Moments of a positive wave function for a quadratic-plus-sextic potential in five dimensions

(a) A particle in five dimensions has H = −∇² + V with V = r⁶/4 − 6r² (ħ²/2m = 1). E₀ is its lowest energy. Enclose E₀ by the method of Handy and Bessis, with no trial state.
(b) As in (a), with V = r⁶ − 6r².
(c) As in (a), with V = 4r⁶ − 6r².

Bounds are rounded outwards (lower ones down, upper ones up). Gaps and percentages come from the rounded numbers as printed.

(a) The ground state has no node, so work among radial states. Here ∇²ψ = ψ″ + 4ψ′/r, with weight r⁴.

The lowest eigenfunction ψ is positive, so μₙ = (r²ⁿ e^(−r⁴/8), ψ) are moments of a positive measure; set μ₀ = 1. Moving H onto the test function gives Eμₙ = (H(r²ⁿ e^(−r⁴/8)), ψ), which fixes each next moment.

Eμ₀ = −5μ₁/2 gives μ₁ = −2E/5. Now μ₁ ≥ 0, that is E ≤ 0.

Eμ₁ = −10μ₀ − μ₂/2 gives μ₂ = (4E² − 100)/5. By Cauchy–Schwarz, μ₀μ₂ − μ₁² ≥ 0, that is 4E² − 125 ≥ 0. Its real zeros are near −5.5902 and 5.59. It is negative on [−5.59, 0], so E₀ < −5.59.

Eμ₂ = 3μ₃/2 − 28μ₁ gives μ₃ = (8E³ − 312E)/15. By Cauchy–Schwarz, μ₁μ₃ − μ₂² ≥ 0, that is −4E⁴ + 189E² − 1875 ≥ 0. Its real zeros are near −5.75149, −3.76, 3.76 and 5.75. It is negative for E ≤ −5.752, so E₀ > −5.752.

Eμ₃ = 7μ₄/2 − 54μ₂ gives μ₄ = (16E⁴ + 672E² − 32400)/105. By Cauchy–Schwarz, μ₂μ₄ − μ₃² ≥ 0, that is −4E⁶ + 597E⁴ − 19872E² + 151875 ≥ 0. Its real zeros are near −10.3, −5.71059, −3.32, 3.32, 5.71 and 10.3. It is negative on [−5.71, −5.59], so E₀ < −5.71.

So −5.752 ≤ E₀ ≤ −5.710, a gap of 0.75% of the zero-point energy (5.59). Numerically (uncertified) E₀ ≈ −5.7234. On the same scale the lower bound misses it by 0.51%, and the upper bounds 0.000, −5.590 and −5.710 by 102%, 2.4% and 0.24%.

(b) The lowest eigenfunction ψ is positive, so μₙ = (r²ⁿ e^(−r⁴/4), ψ) are moments of a positive measure; set μ₀ = 1. Moving H onto the test function gives Eμₙ = (H(r²ⁿ e^(−r⁴/4)), ψ), which fixes each next moment.

Eμ₀ = μ₁ gives μ₁ = E. Now μ₁ ≥ 0, that is E ≥ 0.

Eμ₁ = 5μ₂ − 10μ₀ gives μ₂ = (E² + 10)/5. By Cauchy–Schwarz, μ₀μ₂ − μ₁² ≥ 0, that is 5 − 2E² ≥ 0. Its real zeros are near −1.58 and 1.5811. It is negative for E ≥ 1.59, so E₀ < 1.59.

Eμ₂ = 9μ₃ − 28μ₁ gives μ₃ = (E³ + 150E)/45. By Cauchy–Schwarz, μ₁μ₃ − μ₂² ≥ 0, that is −2E⁴ + 285E² − 450 ≥ 0. Its real zeros are near −11.9, −1.26, 1.2637 and 11.9. It is negative on [0, 1.26], so E₀ > 1.26.

Eμ₃ = 13μ₄ − 54μ₂ gives μ₄ = (E⁴ + 636E² + 4860)/585. By Cauchy–Schwarz, μ₂μ₄ − μ₃² ≥ 0, that is −2E⁶ + 957E⁴ − 95760E² + 218700 ≥ 0. Its real zeros are near −18.4, −11.8, −1.53, 1.5291, 11.8 and 18.4. It is negative on [1.53, 1.59], so E₀ < 1.53.

So 1.260 ≤ E₀ ≤ 1.530, a gap of 3.8% of the zero-point energy (7.06). Numerically (uncertified) E₀ ≈ 1.3988. On the same scale the lower bounds 0.000 and 1.260 miss it by 20% and 2.0%, and the upper bounds 1.590 and 1.530 by 2.7% and 1.9%.

(c) The lowest eigenfunction ψ is positive, so μₙ = (r²ⁿ e^(−r⁴/2), ψ) are moments of a positive measure; set μ₀ = 1. Moving H onto the test function gives Eμₙ = (H(r²ⁿ e^(−r⁴/2)), ψ), which fixes each next moment.

Eμ₀ = 8μ₁ gives μ₁ = E/8. Now μ₁ ≥ 0, that is E ≥ 0.

Eμ₁ = 16μ₂ − 10μ₀ gives μ₂ = (E² + 80)/128. By Cauchy–Schwarz, μ₀μ₂ − μ₁² ≥ 0, that is 80 − E² ≥ 0. Its real zeros are near −8.94 and 8.944. It is negative for E ≥ 9, so E₀ < 9.

Eμ₂ = 24μ₃ − 28μ₁ gives μ₃ = (E³ + 528E)/3072. By Cauchy–Schwarz, μ₁μ₃ − μ₂² ≥ 0, that is −E⁴ + 576E² − 19200 ≥ 0. Its real zeros are near −23.2, −5.96, 5.960 and 23.2. It is negative on [0, 5.9], so E₀ > 5.9.

So 5.9 ≤ E₀ ≤ 9.0, a gap of 30% of the zero-point energy (10.2). Numerically (uncertified) E₀ ≈ 7.35. On the same scale the lower bounds 0.0 and 5.9 miss it by 72% and 14%, and the upper by 16%.